A Delsarte–Yudin test of a Reed–Solomon code of length 10 and dimension 3 over GF(9) as a ground state of 1/(r² + 1)² on S⁷⁹

N = 729 classical particles lie on the unit sphere in ℝ⁸⁰, and r is the chord between two. The energy E sums 1/(r² + 1)² over all 265356 pairs, and E₀ is its minimum. The candidate is the values of all polynomials of degree below 3 over GF(9) at 9 fixed points, followed by the coefficient of degree 2, with each symbol replaced by a vertex of a regular simplex in ℝ⁸ centred at 0 and the whole vector normalized.

Bounds are rounded outwards (lower ones down, upper ones up). Unlike other decimals, differences from a bound (also as percentages) use its printed value, and shares of the slack are rounded so that they add up.

Words that differ in w places have the inner product 1 − (9/80)w. Any 3 symbols determine a word, so inclusion–exclusion counts its partners as 360 at w = 8, 80 at w = 9, 288 at w = 10.

With t = x·y = 1 − r²/2, a pair has f(t) = 1/(3 − 2t)². The zonal polynomials of S⁷⁹ are P₁ = t, P₂ = (80t² − 1)/79, P₃ = (82t³ − 3t)/79, P₄ = (2296t⁴ − 164t² + 1)/2133, P₅ = (2408t⁵ − 280t³ + 5t)/2133, … Decimals are calculated from unrounded values, and then rounded.
t | partners n | f | P₂ | P₃ | P₄ | P₅
−1/8 | 288 | 16/169 | 1/316 | 55/20224 | −19/40448 | −23/323584
−1/80 | 80 | 1600/14641 | −1/80 | 121/256000 | 2339/5120000 | −2.9045×10⁻⁵
1/10 | 360 | 25/196 | −1/395 | −109/39500 | −19/98750 | 113/987500
So E/N = ½ Σ n f = 40.96361. The candidate's structure factors S_k = 1 + Σ n P_k are S₁ = 0, S₂ = 0, S₃ = 209223/252800, S₄ = 0.83200, S₅ = 1.0184, so it's a 2-design. Any configuration's S_k are sums of squares, and for h = Σ c_k P_k,
2E/N = 729c₀ − h(1) + Σ n (f − h) + Σ_(k≥1) c_k S_k.
A bound needs h ≤ f and c₁, c₂, … ≥ 0.

Interpolating f at its own −1/8, −1/8, −1/80, −1/80, 1/10, 1/10 gives Newton coefficients 16/169, 256/2197, 0.1184246, 0.1056592, 0.09658566, 0.08407174, and h = 0.1130137 + 0.1531515 P₁ + 0.1541378 P₂ + 0.1363582 P₃ + 0.1033968 P₄ + 0.07447052 P₅. It proves E₀/N ≥ 40.8262, and misses the candidate by (c₃S₃ + c₄S₄ + c₅S₅)/2 ≈ 0.137.

In an ideal 3-design, the 728 partners would have Σt = −1, Σt² = 649/80, Σt³ = −1. Gauss quadrature puts them at the roots of 51840t² + 6320t − 569, that is at −0.1822, 0.0603, with weights 185.07, 542.93. Let h touch f nearby. The divided differences of f at −2/11, −2/11, 1/15, 1/15 are
order 0: 121/1369, 121/1369, 225/1849, 225/1849
order 1: 5324/50653, 0.1340191, 13500/79507
order 2: 0.1163524, 0.1439817
order 3: 0.1111912
Newton's products expand as
t + 2/11 = 2/11 + P₁
(t + 2/11)² = 441/9680 + (4/11) P₁ + (79/80) P₂
(t + 2/11)²(t − 1/15) = 73/48400 + (6757/148830) P₁ + (3871/13200) P₂ + (79/82) P₃
So h = 0.1129646 + 0.1524654 P₁ + 0.1475056 P₂ + 0.1071232 P₃. The slack f − h = (108900/4027268071)(t + 2/11)²(t − 1/15)²(7759 − 4112t)/(3/2 − t)² is nonnegative on [−1, 1). Hence E₀/N ≥ (729c₀ − h(1))/2 ≈ (729 × 0.1129646 − 0.520059)/2, and
40.9155 ≤ E₀/N ≤ 40.9637.

These bounds differ by 0.0482, which is 28% of the 0.174 saved over random positions. Of the slack, 3.0% comes from t = −1/8, 1.4% from t = −1/80, 3.3% from t = 1/10 and 92.3% from S₃.

Lower degrees give 40.37 (degree 1, contacts at −0.001) and 40.68 (degree 2, contacts at −1, 0.01).